Ternary alloy on the triangular bilayer: how to share the energy among clusters

The infinite triangular bilayer consists of the integer points (x, y, z) with z = 0 or 1, with metric R² = x² + xy + y² + z². Each site holds an atom X, Y or Z. An X or Y has the energy −μ, and a pair of them has V, labelled by its symmetry class and species. Z has no energy.

class | R² | example | pairs per site
1 | 1 | (0,0,0) to (1,0,0), Δz = 0 | 3
1′ | 1 | (0,0,0) to (0,0,1), Δz = ±1 | 1/2

Bound the ground-state energy per site, E₀, for (V₁_XX, V₁_YY, V₁_XY, V₁′_XX, V₁′_YY, V₁′_XY, μ_X, μ_Y) = (4, 3, 1, −2, 3, 4, 9, 7), (4, 1, 3, 3, 3, −1, 13, 7) and (4, 4, −4, 4, −3, −1, 3, 3).

With θ and P the fractions of sites and of ordered pairs that hold those species, the energy per site is E = 3V₁_XX P₁_XX + 3V₁_YY P₁_YY + 6V₁_XY P₁_XY + (1/2)V₁′_XX P₁′_XX + (1/2)V₁′_YY P₁′_YY + V₁′_XY P₁′_XY − μ_X θ_X − μ_Y θ_Y. If a cluster's energy ε averages to E over its symmetry images, then E₀ ≥ min ε. Equal shares divide each coefficient by the number of such terms in the cluster. Optimized shares, from a linear program, move weight between terms that are congruent under the lattice's symmetries. Consistent marginals also allow differences of congruent products that are not in H, which average to zero too. Every bound is checked exactly on all states. The clusters need not be nested, and a site's letter also stands for its value.

sites | cluster | terms in θ_X, θ_Y, P₁_XX, P₁_YY, P₁_XY, P₁′_XX, P₁′_YY, P₁′_XY | states up to symmetry
4 | a (0,0,0), b (1,0,0), c (0,0,1), d (1,0,1) | 4, 4, 2, 2, 4, 2, 2, 4 | 27
6 | a (0,0,0), b (1,0,0), c (0,1,0), d (0,0,1), e (1,0,1), f (0,1,1) | 6, 6, 6, 6, 12, 3, 3, 6 | 92
8 | a (0,0,0), b (1,0,0), c (0,1,0), d (1,1,0), e (0,0,1), f (1,0,1), g (0,1,1), k (1,1,1) | 8, 8, 10, 10, 20, 4, 4, 8 | 1053

The 4-site cluster can be checked by hand. The table below lists its states up to symmetry, with their sums of the terms in θ_X, θ_Y, P₁_XX, P₁_YY, P₁_XY, P₁′_XX, P₁′_YY, P₁′_XY, and their energies.
For (4, 3, 1, −2, 3, 4, 9, 7), equal shares for (θ_X, θ_Y, P₁_XX, P₁_YY, P₁_XY, P₁′_XX, P₁′_YY, P₁′_XY) are (−9/4, −7/4, 6, 9/2, 3/2, −1/2, 3/4, 1), which gives ε₁ ≥ −21/4.
For (4, 1, 3, 3, 3, −1, 13, 7), equal shares are (−13/4, −7/4, 6, 3/2, 9/2, 3/4, 3/4, −1/4), which gives ε₂ ≥ −13/2.
For (4, 4, −4, 4, −3, −1, 3, 3), equal shares are (−3/4, −3/4, 6, 6, −6, 1, −3/4, −1/4), which gives ε₃ ≥ −31/2.

abcd | sums of its terms | 4ε₁ | 4ε₂ | 4ε₃
ZZZZ | 0, 0, 0, 0, 0, 0, 0, 0 | 0 | 0 | 0
ZZZX | 1, 0, 0, 0, 0, 0, 0, 0 | −9 | −13 | −3
ZZZY | 0, 1, 0, 0, 0, 0, 0, 0 | −7 | −7 | −3
ZZXX | 2, 0, 1, 0, 0, 0, 0, 0 | 6 | −2 | 18
ZZXY | 1, 1, 0, 0, 1, 0, 0, 0 | −10 | −2 | −30
ZZYY | 0, 2, 0, 1, 0, 0, 0, 0 | 4 | −8 | 18
ZXZX | 2, 0, 0, 0, 0, 1, 0, 0 | −20 | −23 | −2
ZXZY | 1, 1, 0, 0, 0, 0, 0, 1 | −12 | −21 | −7
ZXXZ | 2, 0, 0, 0, 0, 0, 0, 0 | −18 | −26 | −6
ZXXX | 3, 0, 1, 0, 0, 1, 0, 0 | −5 | −12 | 19
ZXXY | 2, 1, 0, 0, 1, 0, 0, 1 | −15 | −16 | −34
ZXYZ | 1, 1, 0, 0, 0, 0, 0, 0 | −16 | −20 | −6
ZXYX | 2, 1, 0, 0, 1, 1, 0, 0 | −21 | −12 | −29
ZXYY | 1, 2, 0, 1, 0, 0, 0, 1 | −1 | −22 | 14
ZYZY | 0, 2, 0, 0, 0, 0, 1, 0 | −11 | −11 | −9
ZYXX | 2, 1, 1, 0, 0, 0, 0, 1 | 3 | −10 | 14
ZYXY | 1, 2, 0, 0, 1, 0, 1, 0 | −14 | −6 | −36
ZYYZ | 0, 2, 0, 0, 0, 0, 0, 0 | −14 | −14 | −6
ZYYX | 1, 2, 0, 0, 1, 0, 0, 1 | −13 | −10 | −34
ZYYY | 0, 3, 0, 1, 0, 0, 1, 0 | 0 | −12 | 12
XXXX | 4, 0, 2, 0, 0, 2, 0, 0 | 8 | 2 | 44
XXXY | 3, 1, 1, 0, 1, 1, 0, 1 | −2 | −2 | −9
XXYY | 2, 2, 1, 1, 0, 0, 0, 2 | 18 | −12 | 34
XYXY | 2, 2, 0, 0, 2, 1, 1, 0 | −19 | 2 | −59
XYYX | 2, 2, 0, 0, 2, 0, 0, 2 | −12 | −6 | −62
XYYY | 1, 3, 0, 1, 1, 0, 1, 1 | 1 | −8 | −16
YYYY | 0, 4, 0, 2, 0, 0, 2, 0 | 14 | −10 | 30

For (4, 3, 1, −2, 3, 4, 9, 7), take species Y at (0,0,0), (0,1,1); species X at (1,0,0), (1,0,1); otherwise species Z, with periods (1,1,0), (−1,2,0) (6-site cell). Its moments (θ_X, θ_Y, P₁_XX, P₁_YY, P₁_XY, P₁′_XX, P₁′_YY, P₁′_XY) are (1/3, 1/3, 0, 0, 1/6, 1/3, 0, 0), so E₀ ≤ −14/3. The table gives a lowest state of each cluster under equal shares, and its lower bounds. Gaps, in brackets, are relative to the ordering energy (a uniformly random configuration’s energy minus this one’s), −11/6 + 14/3 = 17/6. Consistent marginals gain nothing over optimized shares on these clusters. An entry “same” repeats the bound to its left.

sites | lowest state | equal | optimized
4 | ZXYX | −21/4 (21%) | same
6 | ZXYYXZ | −14/3 | same
8 | XZYXXYZX | −111/20 (31%) | −14/3

So E₀ = −14/3. On 8 sites equal shares pick XZYXXYZX, which, averaged over the cluster's symmetries, gives ⟨bˣ⟩ = 0 but ⟨aˣ⟩ = 1 (aˣ is 1 if a holds X, and otherwise 0), although these are congruent.

For (4, 1, 3, 3, 3, −1, 13, 7), take species Z at (0,0,1); species X at (1,0,1), (0,1,1); otherwise species Y, with periods (1,1,0), (−1,2,0) (6-site cell). Its moments are (1/3, 1/2, 1/6, 1/2, 0, 0, 0, 1/3), so E₀ ≤ −14/3. Gaps, in brackets, are relative to the ordering energy, −25/9 + 14/3 = 17/9. Consistent marginals gain nothing over optimized shares on these clusters.

sites | lowest state | equal | optimized
4 | ZXXZ | −13/2 (97%) | same
6 | ZXXYYY | −14/3 | same
8 | XZZXXZZX | −23/4 (57%) | −14/3

So E₀ = −14/3.

For (4, 4, −4, 4, −3, −1, 3, 3), take species X where x − y + z ≡ 0 mod 3; otherwise species Y (6-site cell). Its moments are (1/3, 2/3, 0, 1/3, 1/3, 0, 1/3, 1/3), so E₀ ≤ −47/6. Gaps, in brackets, are relative to the ordering energy, −37/18 + 47/6 = 52/9. Consistent marginals gain nothing over optimized shares on these clusters.

sites | lowest state | equal | optimized
4 | XYYX | −31/2 (133%) | same
6 | XYYYXY | −47/6 | same
8 | XYYXYXXY | −107/10 (50%) | −47/6

So E₀ = −47/6. On 8 sites equal shares pick XYYXYXXY, which gives ⟨bʸcˣ⟩ = 0 but ⟨aʸbˣ⟩ = 1/2.

The linear programs for the two largest clusters took 0.05 s on 6 sites and 0.5 s on 8 sites.